Quantum free energy of scalar vibrations on the honeycomb lattice with third neighbours at T = 1/8

The infinite honeycomb lattice with third neighbours has sites A and B in each cell (r₁,r₂). The bonds are A–B, A–B(−1,0), A–B(0,−1), A–B(−1,−1), A–B(−1,1), A–B(1,−1) and their translates, where a bare letter means cell 0. Each site has one displacement u, with mass 2 on A and 1 on B. Bonds have energy ½κ(u − u′)², with κ = 1 on every bond. With ħ and Boltzmann's constant 1, bound W, the excess of the quantum over the classical free energy per mode.

Bounds are rounded outwards (lower ones down, upper ones up), and the gaps between them come from the printed numbers.

W is the mean of g = T ln(sinh y/y), y = 4√x, over the eigenvalues x = ω² of D, the matrix of force constants with each row divided by the mass of its site. As a sum of T ln(1 + x/ν²) over Matsubara frequencies ν, g(x) has derivatives of alternating sign. The absolute entries of D map the site weights (1, 2) to (9, 18), at most 9 times as much, so x ≤ 9.

Site A has six springs to mass 1, so Dᵢᵢ = 3 and (D²)ᵢᵢ = 3² + 6×1/2 = 12.
Site B has six springs to mass 2, so Dᵢᵢ = 6 and (D²)ᵢᵢ = 6² + 6×1/2 = 39.

For k = 0, 1, …, the moments mₖ = ⟨xᵏ⟩ begin 1, 9/2, 51/2, 162, 1092, 30483/4, 54516, 3185757/8. The means of (9 − x)xᵏ begin 9/2, 15, 135/2, 366, 8829/4, 56283/4.

A Gauss, Radau or Lobatto rule replaces the spectrum by a few weighted nodes with the same moments up to order K, fixing none, one or both ends of x's range as nodes. The others are the roots of a polynomial that is orthogonal under the weight which vanishes at those ends. The rule integrates a Hermite interpolant of g, whose remainder has one sign, so rules with a node at 0 give lower bounds and the others upper bounds.
K = 1: Lobatto gives (1/2) g(0) + (1/2) g(9), so W ≥ 0.551.
   Gauss gives g(9/2), so W ≤ 0.707.
K = 2: Radau gives (7/34) g(0) + (27/34) g(17/3), so W ≥ 0.652.
   Radau gives (27/34) g(10/3) + (7/34) g(9) ≈ 0.459 + 0.227, so W ≤ 0.686.
K = 3: Lobatto gives (7/54) g(0) + (20/27) g(9/2) + (7/54) g(9) ≈ 0 + 0.5235 + 0.1429, so W ≥ 0.666.
   Gauss, from the roots of x² − 9x + 15, gives 0.5000 g((9 − √21)/2) + 0.5000 g((9 + √21)/2) ≈ 0.217 + 0.462, so W ≤ 0.679.
K = 4: Radau, from the roots of 35x² − 348x + 712, gives (77/1424) g(0) + 0.52141 g(2.8804) + 0.42452 g(7.0624) ≈ 0 + 0.27246 + 0.40187, so W ≥ 0.6743.
   Radau, from the roots of 35x² − 282x + 415, gives 0.4245 g(1.938) + 0.5214 g(6.120) + (77/1424) g(9) ≈ 0.1676 + 0.4504 + 0.0596, so W ≤ 0.6776.
K = 5: Lobatto, from the roots of 10x² − 90x + 161, gives (11/322) g(0) + 0.46584 g((45 − √415)/10) + 0.46584 g((45 + √415)/10) + (11/322) g(9) ≈ 0 + 0.21820 + 0.41978 + 0.03767, so W ≥ 0.6756.
   Gauss, from the roots of 14x³ − 189x² + 733x − 747, gives 0.312766 g((63 − √1645)/14) + (88/235) g(9/2) + 0.312766 g((63 + √1645)/14) ≈ 0.10747 + 0.26465 + 0.30491, so W ≤ 0.6771.
K = 6: Radau, from the roots of 1826x³ − 29816x² + 146959x − 202501, gives 0.028057 g(0) + 0.43477 g(2.3001) + 0.403535 g(6.02161) + 0.133642 g(8.00685) ≈ 0 + 0.194044 + 0.344945 + 0.136966, so W ≥ 0.67595.
   Radau, from the roots of 1826x³ − 19486x² + 53989x − 36188, gives 0.133642 g(0.993152) + 0.403535 g(2.97839) + 0.4347664 g(6.699871) + 0.0280567 g(9) ≈ 0.031906 + 0.215794 + 0.397983 + 0.030939, so W ≤ 0.67663.

Gaps are relative to the last row's midpoint, W ≈ 0.676, and some odd K are skipped.
K | W ≥ | W ≤ | gap/W
6 | 0.67595 | 0.67663 | 0.10%
7 | 0.67611 | 0.67645 | 0.050%
8 | 0.67627 | 0.67642 | 0.022%
10 | 0.676333 | 0.676372 | 0.0058%
12 | 0.676349 | 0.676360 | 0.0016%
14 | 0.6763534 | 0.6763565 | 0.00046%
16 | 0.67635464 | 0.67635554 | 0.00013%
17 | 0.67635489 | 0.67635539 | 7.4×10⁻⁵%
These rules and 20 exact moments took 0.1 s. The Wigner–Kirkwood series begins 3/2 − 68/15 + 1024/35 − 53248/225 ≈ −210.4, with growing terms. Over a range of T, K = 8 gives:
T | W ≥ | W ≤
1/2 | 0.323411 | 0.323412
1/4 | 0.506220 | 0.506225
1/8 | 0.67627 | 0.67642
1/16 | 0.80369 | 0.80435
1/32 | 0.8887 | 0.8900

Doubling the mass of every A changes the moments to 1, 15/4, 165/8, 2025/16, 25557/32, …, and K = 17 then gives 0.57641963 ≤ W′ ≤ 0.57641971. The reduced isotopic partition-function ratio r per A has ln r = 2(W − W′)/T, so 1.5989628 ≤ ln r ≤ 1.5989722, where Bigeleisen and Mayer's first-order formula gives 4.00.